Local energies for two electrons on a graph of seven sites and twelve bonds

The bonds ⟨ij⟩ are 1–2, 1–3, 2–4, 2–5, 2–6, 2–7, 3–4, 3–5, 3–6, 3–7, 4–5, 6–7. An up and a down electron hop with amplitude −t, and have energy U on the same site and V on bonded sites. Enclose the lowest eigenvalue E₀ for
  (a) t = 3; U = 8; V = −2
  (b) t = 3; U = −8; V = −4
  (c) t = 1; U = −8; V = 0

Bounds are rounded outwards (lower ones down, upper ones up). Percentages come from the rounded numbers as printed.

(a) Let ψ depend on the particles' sites, in the order named. No off-diagonal element is positive, so by Perron–Frobenius some ground state is nonnegative and has every symmetry. Up to the site permutations (4 6 5 7), (2 3) and (4 5), and exchanging the electrons, the amplitudes (with their weights) are ψ₁ on [1,1] (1), ψ₂ on [1,2] (4), ψ₃ on [1,4] (8), ψ₄ on [2,2] (2), ψ₅ on [2,3] (2), ψ₆ on [2,4] (16), ψ₇ on [4,4] (4), ψ₈ on [4,5] (4), ψ₉ on [4,6] (8). The weight w counts the configurations that share an amplitude. H is symmetric for the squared norm Σ wψ², and ⟨H⟩ = Σ wψ(Hψ)/Σ wψ². On the amplitudes, H acts as
  (Hψ)₁ = 8ψ₁ − 12ψ₂
  (Hψ)₂ = −3ψ₁ − 2ψ₂ − 12ψ₃ − 3ψ₄ − 3ψ₅
  (Hψ)₃ = −6ψ₂ − 3ψ₃ − 6ψ₆
  (Hψ)₄ = −6ψ₂ + 8ψ₄ − 24ψ₆
  (Hψ)₅ = −6ψ₂ − 24ψ₆
  (Hψ)₆ = −3ψ₃ − 3ψ₄ − 3ψ₅ − 5ψ₆ − 3ψ₇ − 3ψ₈ − 6ψ₉
  (Hψ)₇ = −12ψ₆ + 8ψ₇ − 6ψ₈
  (Hψ)₈ = −12ψ₆ − 6ψ₇ − 2ψ₈
  (Hψ)₉ = −12ψ₆ − 6ψ₉
The row sums are −4, −23, −15, −22, −30, −26, −10, −20, −18, so E₀ ≥ −30 (Gershgorin).

For any positive ψ, the lowest level is a weighted average of the entry-by-entry ratios Hψ/ψ, as the overlap of ψ with that nonnegative ground state shows. So the least ratio is a lower bound (Barta), while ⟨H⟩ is an upper bound. ψ = (2, 3, 2, 3, 4, 3, 2, 3, 2) gives Hψ = (−20, −57, −42, −66, −90, −69, −38, −54, −48), with ratios −10, −19, −21, −22, −22.5, −23, −19, −18, −24. The least gives E₀ ≥ −24, and ⟨H⟩ = (−40 − 684 − 672 − 396 − 720 − 3312 − 304 − 648 − 768)/(4 + 36 + 32 + 18 + 32 + 144 + 16 + 36 + 32) = −3772/175 ≤ −21.5542.

ψ = (3, 7, 5, 9, 12, 9, 5, 7, 7) gives Hψ = (−60, −146, −111, −186, −258, −201, −110, −152, −150), with ratios of about −20, −20.86, −22.2, −20.67, −21.5, −22.33, −22, −21.71, −21.43. The least gives E₀ ≥ −67/3 ≥ −22.3334, and ⟨H⟩ = (−180 − 4088 − 4440 − 3348 − 6192 − 28944 − 2200 − 4256 − 8400)/(9 + 196 + 200 + 162 + 288 + 1296 + 100 + 196 + 392) ≤ −21.8555.

Hence −22.3334 ≤ E₀ ≤ −21.8555, a gap of 2.4% of the trial energy's depth below the best unsymmetrized configuration (at −2). Numerically (uncertified) E₀ ≈ −21.8687, so the lower bound has 97% of the slack.

(b) Now
  (Hψ)₁ = −8ψ₁ − 12ψ₂
  (Hψ)₂ = −3ψ₁ − 4ψ₂ − 12ψ₃ − 3ψ₄ − 3ψ₅
  (Hψ)₃ = −6ψ₂ − 3ψ₃ − 6ψ₆
  (Hψ)₄ = −6ψ₂ − 8ψ₄ − 24ψ₆
  (Hψ)₅ = −6ψ₂ − 24ψ₆
  (Hψ)₆ = −3ψ₃ − 3ψ₄ − 3ψ₅ − 7ψ₆ − 3ψ₇ − 3ψ₈ − 6ψ₉
  (Hψ)₇ = −12ψ₆ − 8ψ₇ − 6ψ₈
  (Hψ)₈ = −12ψ₆ − 6ψ₇ − 4ψ₈
  (Hψ)₉ = −12ψ₆ − 6ψ₉
The row sums are −20, −25, −15, −38, −30, −28, −26, −22, −18, so E₀ ≥ −38.

ψ = (2, 3, 2, 6, 5, 4, 4, 4, 3) gives Hψ = (−52, −75, −48, −162, −114, −109, −104, −88, −66), with ratios −26, −25, −24, −27, −22.8, −27.25, −26, −22, −22. The least gives E₀ ≥ −109/4 = −27.25, and ⟨H⟩ = (−104 − 900 − 768 − 1944 − 1140 − 6976 − 1664 − 1408 − 1584)/(4 + 36 + 32 + 72 + 50 + 256 + 64 + 64 + 72) = −8244/325 ≤ −25.3661.

ψ = (4, 6, 4, 14, 10, 9, 9, 8, 6) gives Hψ = (−104, −156, −102, −364, −252, −234, −228, −194, −144), with ratios of about −26, −26, −25.5, −26, −25.2, −26, −25.33, −24.25, −24. The least gives E₀ ≥ −26, and ⟨H⟩ = (−416 − 3744 − 3264 − 10192 − 5040 − 33696 − 8208 − 6208 − 6912)/(16 + 144 + 128 + 392 + 200 + 1296 + 324 + 256 + 288) ≤ −25.5190.

Hence −26 ≤ E₀ ≤ −25.5190, a gap of 2.7% of the trial energy's depth below the best unsymmetrized configuration (at −8). Numerically E₀ ≈ −25.5421, so the lower bound has 95% of the slack.

(c) Now
  (Hψ)₁ = −8ψ₁ − 4ψ₂
  (Hψ)₂ = −ψ₁ − 4ψ₃ − ψ₄ − ψ₅
  (Hψ)₃ = −2ψ₂ − ψ₃ − 2ψ₆
  (Hψ)₄ = −2ψ₂ − 8ψ₄ − 8ψ₆
  (Hψ)₅ = −2ψ₂ − 8ψ₆
  (Hψ)₆ = −ψ₃ − ψ₄ − ψ₅ − ψ₆ − ψ₇ − ψ₈ − 2ψ₉
  (Hψ)₇ = −4ψ₆ − 8ψ₇ − 2ψ₈
  (Hψ)₈ = −4ψ₆ − 2ψ₇
  (Hψ)₉ = −4ψ₆ − 2ψ₉
The row sums are −12, −7, −5, −18, −10, −8, −14, −6, −6, so E₀ ≥ −18.

ψ = (2, 1, 1, 3, 1, 1, 2, 1, 1) gives Hψ = (−20, −10, −5, −34, −10, −11, −22, −8, −6), with ratios of about −10, −10, −5, −11.33, −10, −11, −11, −8, −6. The least gives E₀ ≥ −34/3 ≥ −11.3334, and ⟨H⟩ = (−40 − 40 − 40 − 204 − 20 − 176 − 176 − 32 − 48)/(4 + 4 + 8 + 18 + 2 + 16 + 16 + 4 + 8) = −97/10 = −9.7.

ψ = (7, 4, 2, 19, 5, 5, 11, 4, 3) gives Hψ = (−72, −39, −20, −200, −48, −52, −116, −42, −26), with ratios of about −10.29, −9.75, −10, −10.53, −9.6, −10.4, −10.55, −10.5, −8.67. The least gives E₀ ≥ −116/11 ≥ −10.5455, and ⟨H⟩ = (−504 − 624 − 320 − 7600 − 480 − 4160 − 5104 − 672 − 624)/(49 + 64 + 32 + 722 + 50 + 400 + 484 + 64 + 72) ≤ −10.3706.

Hence −10.5455 ≤ E₀ ≤ −10.3706, a gap of 7.4% of the trial energy's depth below the best unsymmetrized configuration (at −8). Numerically E₀ ≈ −10.3937, so the lower bound has 87% of the slack.